Choosing moments to bound the energy of an eight-site piece of the triangular lattice in the Hubbard model

The sites, with one orbital each, lie on a triangular grid:

 1   2   3   4
   5       6   7   8

The 10 nearest-neighbour bonds are 1–2–3–4, 6–7–8, 1–5, 2–5, 3–6, 4–6 and 4–7. The Hamiltonian is H = −t Σ hᵢⱼ + U Σ nᵢ↑nᵢ↓, where hᵢⱼ = Σσ (c†ᵢσ cⱼσ + h.c.) hops along a bond. Here t = 1 and U = 6, so energies are in units of t.

E₀ is the lowest energy of this finite lattice model with 10 electrons. Which of 12 families of constraints raise a lower bound on it most?

Bounds are rounded outwards (lower ones down, upper ones up). Unless stated otherwise, gaps and percentages come from the printed numbers.

The one-electron levels are −2.763, −2.035, −0.749, 0.280, 1 (twice), 1.282 and 1.985, so 10 free electrons leave an open shell, with two in the two orbitals at 1, at a total of −8.53. With the interaction, the best determinant found, which breaks spin symmetry with |n↑ − n↓| up to 0.92, gives E₀ ≤ 6.77284, and a Lanczos vector of spin 1 over 3136 determinants gives E₀ ≤ 6.12296. Their difference, 0.64988, serves as the correlation energy.

A ground state makes the matrix ⟨A†B⟩ positive semidefinite for A, B in any list of operators, and has ⟨A†(Σnᵢ − 10)⟩ = 0, so the least ⟨H⟩ under these conditions is a lower bound. The first list has 1, cᵢσ, nᵢ, nᵢ↑nᵢ↓, cᵢ↑cᵢ↓, the spins Sᵢ and their adjoints. Averaging over spin rotations and the four permutations of the sites that preserve H leaves 129 unknown moments, and the bound is 3.46574. No state has the optimal moments found. They make site 7 empty, single and double with probabilities p₀ = 0.000, p₁ = 0.994 and p₂ = 0.006, for which Cauchy–Schwarz limits √(⟨h₄₇⟩² + ⟨h₆₇⟩² + ⟨h₇₈⟩²) to √(8p₁)(√p₀ + √p₂) = 0.22, yet they have √(0.903² + 0.903² + 1.322²) = 1.84.

At site 2 the equations of motion are
  [c₂↑, H] = −c₁↑ − c₃↑ − c₅↑ + 6n₂↓c₂↑,
  [n₂↓c₂↑, H] = 6n₂↓c₂↑ − (n₂↓c₁↑ − S⁻₂c₁↓ + c†₁↓c₂↑c₂↓) − (n₂↓c₃↑ − S⁻₂c₃↓ + c†₃↓c₂↑c₂↓) − (n₂↓c₅↑ − S⁻₂c₅↓ + c†₅↓c₂↑c₂↓).
They suggest some of these 12 candidates, each taken together with adjoints, spin-rotated images and i ↔ j:
- Hubbard operators: nᵢ↓cᵢ↑ on the 8 sites
- singlet pairs: cᵢ↑cⱼ↓ − cᵢ↓cⱼ↑ on the 10 bonds
- triplet pairs: cᵢ↑cⱼ↑ on the 10 bonds
- spin-dressed electrons: Sᶻᵢcⱼ↑ + S⁻ᵢcⱼ↓ on the 10 bonds
- charge-dressed electrons: nᵢcⱼ↑ on the 10 bonds
- pair-dressed holes: c†ⱼ↓cᵢ↑cᵢ↓ on the 10 bonds
- electron triples: cᵢ↑cᵢ↓cⱼ↑ on the 10 bonds
- assisted hops: Σσ (nᵢ,−σ − ½)c†ᵢσ cⱼσ on the 10 bonds
- distant spin dressings: Sᶻᵢcₖ↑ + S⁻ᵢcₖ↓ on the 7 pairs i, k two bonds apart
- distant hops: c†ᵢσ cₖσ′ on the 7 pairs i, k two bonds apart
- two-site density matrices: ρ ⪰ 0 on the 10 bonds
- three-site density matrices: ρ ⪰ 0 on the 11 connected triples

Each round tries every candidate left. The table gives the share of the remaining gap that it closes, and the best is kept. A row ends when its family is kept. We stop after six rounds. Figures for sets whose bounds aren't printed use unrounded values.

candidate | round 1 | round 2 | round 3 | round 4 | round 5 | round 6
Hubbard operators | 48% | 42%
singlet pairs | 10% | 21% | 9% | 1% | 0.1% | 0.1%
triplet pairs | 0% | 15% | 17% | <0.1% | 0% | 0%
spin-dressed electrons | 0% | 40% | 59%
charge-dressed electrons | 7% | 12% | 16% | 16% | 17% | 23%
pair-dressed holes | 28% | 25% | 16% | 18%
electron triples | 0% | 11% | 1% | 0.2% | 1% | 1%
assisted hops | 35% | 32% | 25% | 6% | 4% | 5%
distant spin dressings | 0% | 2% | 13% | 15% | 19%
distant hops | 0.1% | 3% | 1% | 0% | 0% | 0%
two-site density matrices | 30% | 0% | 0% | 0% | 0% | 0%
three-site density matrices | 69%

round | added | moments | largest block | seconds for the kept set | E₀ ≥ | gap/correlation energy
1 | three-site density matrices | 558 | 12 | 0.3 | 5.29906 | 127%
2 | Hubbard operators | 576 | 12 | 0.3 | 5.64711 | 73%
3 | spin-dressed electrons | 681 | 24 | 0.6 | 5.92590 | 30%
4 | pair-dressed holes | 869 | 36 | 0.8 | 5.96119 | 25%
5 | distant spin dressings | 1086 | 44 | 1.5 | 5.99134 | 20%
6 | charge-dressed electrons | 1422 | 56 | 2.9 | 6.02098 | 16%

The spin-dressed electrons work together with the three-site density matrices: they raise the bound by under 0.001 in round 1, but by 0.329 in round 2. Once the three-site density matrices are in, the gain from two-site density matrices falls from 0.794 to under 0.001. Leaving one family out of the final set multiplies its gap by 1.33 (three-site density matrices), 2.0 (Hubbard operators), 2.7 (spin-dressed electrons), 1.31 (pair-dressed holes), 1.31 (distant spin dressings) and 1.29 (charge-dressed electrons).

Here are some uncertified moments of the optima found, beside the symmetry-averaged trial state's.

moment | round 1 | round 2 | round 6 | trial state
⟨n₁⟩ | 1.273 | 1.271 | 1.297 | 1.298
⟨n₂⟩ | 1.252 | 1.262 | 1.268 | 1.261
⟨n₃⟩ | 1.222 | 1.237 | 1.236 | 1.229
⟨n₄⟩ | 1.216 | 1.242 | 1.241 | 1.248
⟨n₇⟩ | 1.263 | 1.269 | 1.234 | 1.235
⟨n₁↑n₁↓⟩ | 0.278 | 0.275 | 0.301 | 0.302
⟨n₂↑n₂↓⟩ | 0.295 | 0.297 | 0.302 | 0.300
⟨n₃↑n₃↓⟩ | 0.261 | 0.262 | 0.264 | 0.260
⟨n₄↑n₄↓⟩ | 0.232 | 0.251 | 0.254 | 0.262
⟨n₇↑n₇↓⟩ | 0.305 | 0.306 | 0.276 | 0.281
⟨h₁₂⟩ | 0.722 | 0.713 | 0.681 | 0.690
⟨h₁₅⟩ | 0.552 | 0.562 | 0.603 | 0.597
⟨h₂₃⟩ | 1.152 | 0.983 | 0.947 | 0.966
⟨h₃₄⟩ | 0.770 | 0.659 | 0.583 | 0.538
⟨h₄₆⟩ | 0.416 | 0.482 | 0.482 | 0.495
⟨S₁·S₂⟩ | −0.028 | −0.015 | −0.003 | −0.010
⟨S₁·S₅⟩ | 0.106 | 0.094 | 0.090 | 0.098
⟨S₂·S₃⟩ | −0.295 | −0.252 | −0.265 | −0.282
⟨S₃·S₄⟩ | −0.114 | −0.064 | −0.066 | −0.065

The mean occupations per one-electron orbital, each rounded on its own, are:

level | round 1 | round 2 | round 6 | trial state
−2.763 | 1.986 | 1.965 | 1.923 | 1.920
−2.035 | 1.961 | 1.934 | 1.940 | 1.937
−0.749 | 1.760 | 1.885 | 1.774 | 1.762
0.280 | 1.959 | 1.450 | 1.562 | 1.592
1.000 | 1.002 | 0.995 | 0.998 | 1.000
1.282 | 0.295 | 0.492 | 0.499 | 0.476
1.985 | 0.033 | 0.284 | 0.307 | 0.313

With the multipliers checked in interval arithmetic, the families kept give 6.02098 ≤ E₀ ≤ 6.12296. For other values of U, here is the bracket with the first list and Hubbard operators, and the share of it that one more family closes.

U | −8 | −2 | 1 | 2 | 4 | 8 | 16
E₀ ≤ | −42.639 | −15.983 | −5.718 | −3.108 | 1.679 | 10.388 | 26.813
E₀ ≥ | −43.472 | −16.464 | −6.007 | −3.706 | 0.604 | 8.837 | 24.978
singlet pairs | 0% | 0% | 0.1% | 0% | 0% | 0% | 0%
triplet pairs | 0% | 0% | 0% | 0% | 0% | 0% | 0%
spin-dressed electrons | 31% | 50% | 84% | 81% | 79% | 78% | 78%
charge-dressed electrons | 64% | 58% | 54% | 50% | 52% | 56% | 62%
pair-dressed holes | 32% | 26% | 20% | 13% | 11% | 5% | 2%
electron triples | 0% | 0% | 0% | 0% | 0% | 0% | 0%
assisted hops | 37% | 33% | 54% | 50% | 51% | 58% | 70%
distant spin dressings | 2% | 3% | 8% | 7% | 9% | 6% | 4%
distant hops | 0% | 0% | 0% | 0% | 0% | 0% | 0%
two-site density matrices | 34% | 40% | 59% | 56% | 53% | 54% | 61%
three-site density matrices | 52% | 52% | 70% | 67% | 64% | 67% | 73%